Choosing N-representability conditions beyond P, Q and G: the valence electrons of AlC⁺ at 3.30 Å

AlC⁺, with its nuclei 3.30 Å apart along z. We keep 6 electrons in 8 localized ROHF/cc-pVTZ orbitals of the triplet, and freeze the other 12. Filled in the mean field: 1 = s(C), 2 = s(Al). Half filled: 3 = px(C), 4 = py(C). Empty: 5 = px(Al), 6 = py(Al), 7 = pz(Al), 8 = pz(C).

H = Σ h_pq E_pq + ½ Σ (pq|rs)(E_pq E_rs − δ_qr E_ps), where E_pq = a_p†a_q + b_p†b_q, and a and b annihilate up and down electrons. Our bounds are for this finite model, defined by these rounded integrals, with h_pq = h_qp, (pq|rs) = (qp|rs) = (rs|pq) and all others zero. Repulsion integrals under 3 were replaced by their mean field. All energies are in millihartree.
h11 = −2758, h22 = −1676, h33 = −2392, h44 = −2392, h55 = −1374, h66 = −1374, h77 = −1448, h88 = −2447, h12 = −32, h17 = 84, h18 = 60, h27 = −142, h28 = 58, h35 = 53, h46 = 53, h78 = 25
(11|11) = 572, (11|22) = 163, (11|33) = 554, (11|44) = 554, (11|55) = 154, (11|66) = 154, (11|77) = 176, (11|88) = 572, (22|22) = 373, (22|33) = 159, (22|44) = 159, (22|55) = 322, (22|66) = 322, (22|77) = 326, (22|88) = 164, (33|33) = 578, (33|44) = 519, (33|55) = 152, (33|66) = 151, (33|77) = 171, (33|88) = 536, (44|44) = 578, (44|55) = 151, (44|66) = 152, (44|77) = 171, (44|88) = 536, (55|55) = 312, (55|66) = 276, (55|77) = 279, (55|88) = 154, (66|66) = 312, (66|77) = 279, (66|88) = 154, (77|77) = 316, (77|88) = 177, (88|88) = 618
(13|13) = 114, (14|14) = 114, (17|17) = 5, (18|18) = 118, (25|25) = 68, (26|26) = 68, (27|27) = 69, (34|34) = 29, (38|38) = 30, (48|48) = 30, (56|56) = 18, (57|57) = 18, (67|67) = 18
(11|12) = 4, (11|17) = −37, (11|18) = −9, (11|27) = 36, (11|28) = −21, (11|35) = −25, (11|46) = −25, (11|78) = 8, (22|17) = 10, (22|18) = −23, (22|28) = 14, (22|35) = 7, (22|46) = 7, (33|12) = 3, (33|17) = −36, (33|18) = −3, (33|27) = 34, (33|28) = −19, (33|35) = −27, (33|46) = −23, (33|78) = 7, (44|12) = 3, (44|17) = −36, (44|18) = −3, (44|27) = 34, (44|28) = −19, (44|35) = −23, (44|46) = −27, (44|78) = 7, (55|17) = 7, (55|18) = −19, (55|28) = 11, (55|35) = 7, (55|46) = 6, (66|17) = 7, (66|18) = −19, (66|28) = 11, (66|35) = 6, (66|46) = 7, (77|17) = 9, (77|18) = −27, (77|28) = 8, (77|35) = 5, (77|46) = 5, (88|12) = 4, (88|17) = −36, (88|18) = 6, (88|27) = 37, (88|28) = −22, (88|35) = −24, (88|46) = −24, (88|78) = 8
(12|18) = −7, (12|27) = 5, (13|15) = −7, (13|25) = 6, (13|37) = −10, (13|57) = 4, (14|16) = −7, (14|26) = 6, (14|47) = −10, (14|67) = 4, (17|35) = 3, (17|46) = 3, (18|27) = −9, (18|35) = −3, (18|46) = −3, (18|78) = −7, (23|25) = 3, (24|26) = 3, (25|58) = 5, (26|68) = 5

How cheaply can we bound the energy E of the lowest triplet to within 5? The variational 2-RDM (two-electron reduced density matrix) lower bound, or bootstrap, is a semidefinite program. Its unknowns are the one- and two-body moments (expectation values), and it minimizes ⟨H⟩ under conditions that the true state meets. The moments that it finds, the minimizer, need not be those of any state. They can be taken real, and averaged over spin rotations and the changes of orbitals' signs that leave H unchanged. For an open shell, averaging over rotations makes the program smaller but the bound weaker. We start with the sum rules ⟨N⟩ = 6, ⟨E_pq N⟩ = 6⟨E_pq⟩ and ⟨S²⟩ = 2, and with ⟨O†O⟩ ≥ 0 for every O that removes two electrons (the P condition), adds two (Q) or moves one (G). At each step we try further conditions, going on to larger ones, up to a limit, if none gains much. We shortlist them by their results, and from that list keep the cheapest that meets the target, or else the cheapest that gains at least nine tenths as much as the best.

For orbital 1, say, α1 = a1†a1, β1 = b1†b1, α1′ = 1 − α1, n1 = E11, q1 = n1 − 1, S1 is its spin, and z1 and s1 project on zero and single occupation. A configuration lists the number of electrons in each orbital. The upper bound comes from a truncated configuration-interaction (CI) trial state, here CISD (up to two electrons moved from 22100001), at −8989.39. Its main configurations, with their weights rounded down, are 22100001 90.7%, 22100010 2.9%, 02120001 1.8%, 20100201 1.3%, 20102001 1.3%, 20100021 1.3%. We build several such states with the help of full CI, which is affordable here, and pick one with a small error. Full CI also guides the search, by showing how much is left to gain. Numbers are computed in floating point unless they are called proved. Proved bounds are rounded outwards. Unproved energies and gains can be off by 1 in their last digit, as we round them so that they add up. Working uses the printed numbers, an expectation value given without working uses the unrounded moments, and a 0 may be a small number rounded.

Step 1. P, Q and G give −9017.68, which leaves a gap of 28.29. We show a few of the moments, rounded, in units of 10⁻³. We mostly pick ones that differ a lot from the trial state's, or that a test below depends on.
moment | meaning | trial state | minimizer
q3 | excess electrons in px(C) | 0 | −379
s3 | px(C) singly occupied | 1000 | 596
s4 | py(C) singly occupied | 0 | 596
z1 | s(C) empty | 19 | 72
S1·S8 | spin correlation of s(C) and pz(C) | 0 | 31
E31² | a pair from s(C) to px(C) | 0 | −210
E81² | a pair from s(C) to pz(C) | −7 | −123
Against the trial state, the minimizer changes the terms of H that move no electrons by +32.9. Among the others, it saves most on moving a pair from s(C) to px(C) (−24.0), then a pair from s(C) to pz(C) (−13.7).

To find the numbered tests, we scan thousands of simple inequalities at the minimizer, and pick a few that it breaks, favouring short ones with a large estimated gain.

(1) The spin of pz(C) can couple to s(C) only while that holds one electron, and S1·S8 is −¾ in a singlet and ¼ in a triplet. So S1·S8 ≤ ¼ s1.
⟨¼ s1 − S1·S8⟩ = ¼(8) − 31 = −29, which is impossible. The trial state gives 0.3.

(2) While s(C) holds one electron, the other orbitals have spin ½ or 3/2, to make 1 in all. Then S1·S = ½(S² + S1² − (S − S1)²) is 1 or −½. So S1·S ≤ s1.
⟨S1·S⟩ = ⟨¾ s1 + S1·S2 + S1·S3 + S1·S4 + S1·S5 + S1·S6 + S1·S7 + S1·S8⟩ = ¾(8) + (−2) + 26 + 26 + (−1) + (−1) + (−7) + 31 = 78
⟨s1 − S1·S⟩ = 8 − 78 = −70, which is impossible. The trial state gives 0.2.

Erdahl's T1 condition is ⟨O†O + OO†⟩ ≥ 0 for any sum O of products of three annihilators. The three-body terms cancel. T2 is like T1, but for products of a creator followed by two annihilators. Braces limit O to some orbitals. Three sets in braces give the orbitals for each of O's three factors. Doublet or quartet limits O to that spin. We can ask that a few orbitals have a positive reduced density matrix, with only the electron numbers and spins that the other orbitals can complete. Its higher moments are new unknowns, shared with any other condition on those orbitals.
A condition's cost is its number of Lagrange multipliers: one for an equation or inequality, and r(r + 1)/2 for each spin block with r rows, which makes 6304 for P, Q and G. Its least eigenvalue is that of its matrix at the current minimizer, in the moments' units, with a row for each distinct product of operators. Its gain is the rise in the bound when we add it and solve again. A density matrix has a row for each allowed state. Higher moments are chosen to make the least eigenvalue as large as possible, even where kept conditions share them.
To search for good orbitals for a type of condition, we estimate the gains of many choices, solve with up to three of the most promising, and list the best. Other candidates may just take the orbitals of a numbered test. In all we solve with 12 conditions, and list 8.
condition | cost | least eigenvalue | gain
(2) alone | 1 | – | 6.54
density matrix of {1,8} | 15 | −15 | 4.61
(1) for every choice of orbitals | 56 | – | 8.41
quartet T2 on {1,2,7,8} | 300 | −16 | 1.82
density matrices of {1,3,8}, {1,4,8}, {1,6,8} and {1,7,8} | 416 | −3.8 | 11.84
quartet T1 on {1,2,3,4,6,7,8} | 630 | −14 | 0.12
quartet T2 on {1,2,7,8}†{1,6,7,8}{2,6,7,8} | 820 | −16 | 1.82
density matrix of {1,3,4,8} | 879 | −0.98 | 13.75
We keep the density matrix of {1,3,4,8}, and the gap falls to 14.54.

Step 2. The unit is now 10⁻⁴.
moment | meaning | trial state | minimizer
s3 | px(C) singly occupied | 9996 | 5492
s4 | py(C) singly occupied | 3 | 5492
z1 | s(C) empty | 187 | 307
z2 | s(Al) empty | 408 | 555
E31² | a pair from s(C) to px(C) | −2 | −1489

(3) X = β2′ + β4 + α5 − α2′ − β5 takes integer values, so X(X − 1) ≥ 0.
⟨½X(X − 1)⟩ = ⟨α2′ + β5 − α2′β2′ − α2′β4 + β2′β4 − α2′α5 + β2′α5 + α2′β5 − β2′β5 + β4α5 − β4β5 − α5β5⟩ = 578 + 219 − 555 − 294 + 174 − 207 + 205 + 205 − 207 + 58 − 109 − 204 = −137, which is impossible. The trial state gives 11.4.

(4) This tests the amplitude for moving an electron from s(C) to pz(Al) with the T2 operators u = b1†a1a7, v = b3†a1a3 and w = b4†a1a4, writing (u,v) for ⟨u†v + vu†⟩.
(u,u) = ⟨α1β1′α7 + α1′β1α7′⟩ = ⟨α1′ − α1′β1′ − α1′α7 + β1′α7⟩ = 318 − 307 − 177 + 166 = 0
(v,v) = ⟨α1α3β3′ + α1′α3′β3⟩ = ⟨α3 − α1′α3 + α1′β3 − α3β3⟩ = 2875 − 213 + 216 − 128 = 2750
(w,w) = ⟨α1α4β4′ + α1′α4′β4⟩ = ⟨α4 − α1′α4 + α1′β4 − α4β4⟩ = 2875 − 213 + 216 − 128 = 2750
(u,v) = ⟨−a7†b3†b1a3⟩ = −386
(u,w) = ⟨−a7†b4†b1a4⟩ = −386
(v,w) = ⟨−a3†b4†b3a4⟩ = 194
For O = 10u + v + w, (O,O) = 100(0) + 2750 + 2750 + 20(−386) + 20(−386) + 2(194) = −9552, which is impossible. The trial state gives 4323.

T2′ extends T2 by letting each of its two squares add its own single annihilators, on any of the same orbitals, to O.
We solve with 12 conditions, and list 8.
condition | cost | least eigenvalue | gain
(3) alone | 1 | – | 0.10
density matrix of {2,4,5} | 104 | −21 | 0.13
quartet T1 on {1,2,3,5,7,8} | 210 | −0.67 | 0.00
T2 on {1,3,4}†{1}{3,4,7} | 216 | −98 | 0.91
quartet T2 on {1,2,7,8} | 300 | −132 | 1.42
density matrices of {1,3,8}, {1,4,8}, {1,6,8} and {1,7,8} | 416 | −7.3 | 0.99
density matrices of {1,2,7}, {1,3,7}, {1,4,7} and {1,7,8} | 416 | −11 | 3.52
T2′ on {1,7,8}†{1}{3,4,6} | 510 | −85 | 1.72
The last addition has cut the gain of the density matrices of {1,3,8}, {1,4,8}, {1,6,8} and {1,7,8} from 11.84 to 0.99. We keep the density matrices of {1,2,7}, {1,3,7}, {1,4,7} and {1,7,8}, and the gap falls to 11.02.

Step 3.
moment | meaning | trial state | minimizer
s3 | px(C) singly occupied | 9996 | 5001
s4 | py(C) singly occupied | 3 | 5001
z2 | s(Al) empty | 408 | 530
S2·S3 | spin correlation of s(Al) and px(C) | 2 | 161
E31² | a pair from s(C) to px(C) | −2 | −1557

(5) W = S2·S8 − 3 S2·S3 vanishes unless s(Al) has an unpaired electron. If only orbital 8 has one too, W ≥ −¾, and if only 3 has, W ≥ −¾. If both have, W is −½ in the quartet and ½ ± ½√13 in the doublets. So, rounding down, W ≥ −(11/8) s2.
⟨(11/8) s2 + S2·S8 − 3 S2·S3⟩ = (11/8)(60) + (−160) − 3(161) = −560.5, which is impossible. The trial state gives 17.8.

We solve with 22 conditions, and list 12. From a long list like this one we also drop some at random, but never the best of all.
condition | cost | least eigenvalue | gain
(5) alone | 1 | – | 0.05
density matrix of {2,3,8} | 104 | −20 | 0.08
T1 on {1}{3,4,5}{3,4,6} | 126 | −84 | 0.23
T2′ on {2}†{2,8}{3,4} | 146 | −198 | 0.14
density matrices of {2,3,4} and {2,7,8} | 208 | −18 | 0.55
quartet T1 on {1,2,3,4,5,6} | 210 | 6.5 | 0.00
T2′ on {1,7,8}†{1}{3,4,6} | 510 | −59 | 0.07
T1 on {3,4}{1,2,8}{3,4,5,6} | 786 | −91 | 0.30
density matrices of {1,2,7,8} and {3,4,5,6} | 1758 | −4.3 | 2.59
T2′ on {2,5,6}†{1,3,4}{2,5,6} | 2589 | −201 | 0.64
T1 on {2,3,5,6,7,8} | 2695 | −52 | 0.43
T2′ on {2,5,6}†{1,2,5,6}{3,4,5,6} | 5436 | −204 | 0.66
We keep the density matrices of {1,2,7,8} and {3,4,5,6}, and the gap falls to 8.43.

Step 4.
moment | meaning | trial state | minimizer
s3 | px(C) singly occupied | 9996 | 4932
s4 | py(C) singly occupied | 3 | 4932
S2·S3 | spin correlation of s(Al) and px(C) | 2 | 107
S2·S4 | spin correlation of s(Al) and py(C) | 0 | 107
E31² | a pair from s(C) to px(C) | −2 | −1519
Against the trial state, the minimizer changes the terms of H that move no electrons by +17.7. Among the others, it saves most on moving a pair from s(C) to px(C) (−17.3).

(6) While s(Al) holds one electron, the other orbitals have spin ½ or 3/2, to make 1 in all. Then S2·S = ½(S² + S2² − (S − S2)²) is 1 or −½. So S2·S ≤ s2.
⟨S2·S⟩ = ⟨¾ s2 + S1·S2 + S2·S3 + S2·S4 + S2·S5 + S2·S6 + S2·S7 + S2·S8⟩ = ¾(45) + (−5) + 107 + 107 + (−6) + (−6) + (−3) + (−16) ≈ 212
⟨s2 − S2·S⟩ = 45 − 212 = −167, which is impossible. The trial state gives 13.1.

We solve with 12 conditions, and list 9.
condition | cost | least eigenvalue | gain
(6) alone | 1 | – | 0.08
(6) for every choice of orbitals | 8 | – | 0.14
density matrix of {2,5,6,7} | 879 | −1.0 | 0.86
quartet T2 on {1,2,5,6}†{1,4,5,6,8}{3,4,5,6,8} | 1830 | −38 | 0.24
T2′ on {1,5,6}†{1,8}{1,3,4,6} | 1884 | −48 | 0.17
T2′ on {2,5,6}†{1,2,5,6}{3,4,5,6} | 5436 | −137 | 0.16
quartet T2 on {1,2,3,5,6,7}†{1,3,4,5,6,7,8}{2,3,4,5,6,7,8} | 14196 | −57 | 0.68
T2′ on {1,2,5,6}†{1,3,4,8}{1,2,3,5,6} | 14907 | −141 | 0.52
all of T1 | 15792 | −71 | 0.84
We keep the density matrix of {2,5,6,7}, and the gap falls to 7.57.

Step 5.
moment | meaning | trial state | minimizer
q3 | excess electrons in px(C) | 0 | −4795
s3 | px(C) singly occupied | 9996 | 4962
s4 | py(C) singly occupied | 3 | 4962
E78 | an electron from pz(C) to pz(Al) | −1651 | −2058
E31² | a pair from s(C) to px(C) | −2 | −1507

condition | cost | least eigenvalue | gain
quartet T1 | 1596 | 1.8 | 0.00
quartet T2 on {1,2,5,6,7}†{1,3,4,5,6,7,8}{2,3,4,5,6,7,8} | 9870 | −52 | 0.50
all of T1 | 15792 | −61 | 0.32
T2′ on {1,5,6,8}†{1,2,3,4,7,8}{1,2,4,5,6,7} | 34380 | −95 | 0.81
We keep T2′ on {1,5,6,8}†{1,2,3,4,7,8}{1,2,4,5,6,7}, and the gap falls to 6.76.

In one more step we solve with 5 conditions, but the one that we would keep narrows the gap by only 1%. We stop without it.

These five additions cost 38312, and fall short of the target. Leaving out each addition in turn would lose 1.56, 1.00, 2.12, 0.94 and 0.81. For comparison, P, Q and G would leave 20.74 with all of T1 at a cost of 15792, or 6.29 with all of T2′ at a cost of 164856.

For the member of the multiplet with Sz = S, which S₊ annihilates, instead of the average over rotations, P, Q and G alone would cost 18200 and leave an energy gap of 9.67.

For the conditions that we kept, the Lagrange multipliers write H as a constant plus terms with nonnegative expectation values (a sum-of-squares certificate, too long to print). Rounding them and the trial state, checking in exact arithmetic and rounding the result outwards proves −8996.15 ≤ E ≤ −8989.38.
Evaluating the certificate in the trial state shows where the remaining gap is, rounded so as to add up: 0.80 in P, 1.05 in Q, 2.31 in G, 0.31 in the density matrix of {1,3,4,8}, 0.47 in the density matrices of {1,2,7}, {1,3,7}, {1,4,7} and {1,7,8}, 0.83 in the density matrices of {1,2,7,8} and {3,4,5,6}, 0.41 in the density matrix of {2,5,6,7} and 0.58 in T2′ on {1,5,6,8}†{1,2,3,4,7,8}{1,2,4,5,6,7}. Full CI gives −8992.42, so 3.03 of the gap is the trial state's own error.